Levels of a linear potential with an exponential centre, bounded by its classical partition function

In the continuum in three dimensions, H = −∇² + V(r) (ħ = 1, mass ½), with V(r) = r + 8e^(−3r). Bound the lowest level E for ℓ = 0, 1, 2, 3, 4, 5 and 9, from integrals of the Boltzmann factor e^(−tV). Errors, in brackets, are relative to the kinetic energy.

Bounds are rounded outwards (lower ones down, upper ones up). Errors come from the printed numbers, unless stated otherwise.

Dividing out r^ℓ makes each of these levels a ground state in D = 3 + 2ℓ dimensions. There the classical partition function is Z = cJ/t^(D/2), with J = ∫r^(D−1) e^(−tV) dr and c = 2^(1−D)/Γ(D/2). Golden–Thompson gives e^(−tE) ≤ Z for every t (Symanzik's bound). One can instead bound the kinetic energy by the density's entropy (log-Sobolev), and then use Gibbs' variational principle. That raises the bound to E ≥ (D ln(e/2) − ln Z)/t, which is exact for an oscillator. For comparison, Hardy's inequality gives E ≥ min[V + 0.25(D − 2)²/r²]. From above, ψ = e^(−tV/2) has the energy ⟨V⟩ + 0.25t²⟨V′²⟩, where V′ = 1 − 24e^(−3r). Integrals are enclosed in interval arithmetic, and errors are measured from the middle of a validated node count's interval.

For ℓ = 0, D = 3, c = 1/(2√π) and 2.6010 < E < 2.6011, with a kinetic energy near 0.624.
- Hardy's inequality gives the minimum of V + 0.25/r², at r ≈ 1.2, so E ≥ 1.591 (162%).
- Symanzik, at t = 3.1: J ≈ 0.02044 and ln Z ≈ −6.853, so E ≥ 2.210 (63%).
- Log-Sobolev, at t = 2.3: J ≈ 0.086587, so tE is at least about 0.9206 + 4.9615, and E ≥ 2.557 (7.1%). Numerically, Gibbs' step causes 81% of the unrounded error.
- The trial state, at t = 1.8: ⟨V⟩ ≈ 2.1504 and ⟨V′²⟩ ≈ 0.831636, so E ≤ 2.825 (36%).

The log-Sobolev bound in the other sectors:
ℓ | c | t | J | ln Z | lower
1 | 1/(12√π) | 2.4 | 0.24729 | −6.6431 | 3.407 (1.3%)
2 | 1/(120√π) | 2.5 | 1.1113 | −8.4613 | 4.243 (1.4%)
3 | 1/(1680√π) | 2.7 | 5.1732 | −10.8251 | 5.032 (1.4%)
4 | 1/(30240√π) | 2.9 | 29.491 | −13.3611 | 5.771 (1.3%)
5 | 1/(665280√π) | 3 | 299.61 | −15.4188 | 6.469 (1.1%)
9 | 1/(670442572800√π) | 3.5 | 9134200 | −24.9300 | 8.963 (0.76%)

The other two lower bounds, the trial state's upper bound, and the true level with its uncertified kinetic energy:
ℓ | Hardy | Symanzik | trial state | E between | ⟨T⟩
1 | 2.52 (85%) | 2.83 (56%) | 3.511 (8.5%) | 3.4211 and 3.4212 | 1.06
2 | 3.48 (56%) | 3.48 (56%) | 4.334 (5.1%) | 4.2631 and 4.2632 | 1.39
3 | 4.35 (42%) | 4.11 (56%) | 5.134 (4.7%) | 5.0549 and 5.0550 | 1.68
4 | 5.15 (33%) | 4.70 (57%) | 5.881 (4.4%) | 5.7955 and 5.7956 | 1.93
5 | 5.88 (28%) | 5.27 (57%) | 6.579 (4.0%) | 6.4933 and 6.4934 | 2.16
9 | 8.47 (17%) | 7.30 (56%) | 9.063 (2.6%) | 8.9856 and 8.9857 | 3.00

Hardy beats Symanzik for ℓ = 3, 4, 5 and 9, but never beats log-Sobolev here.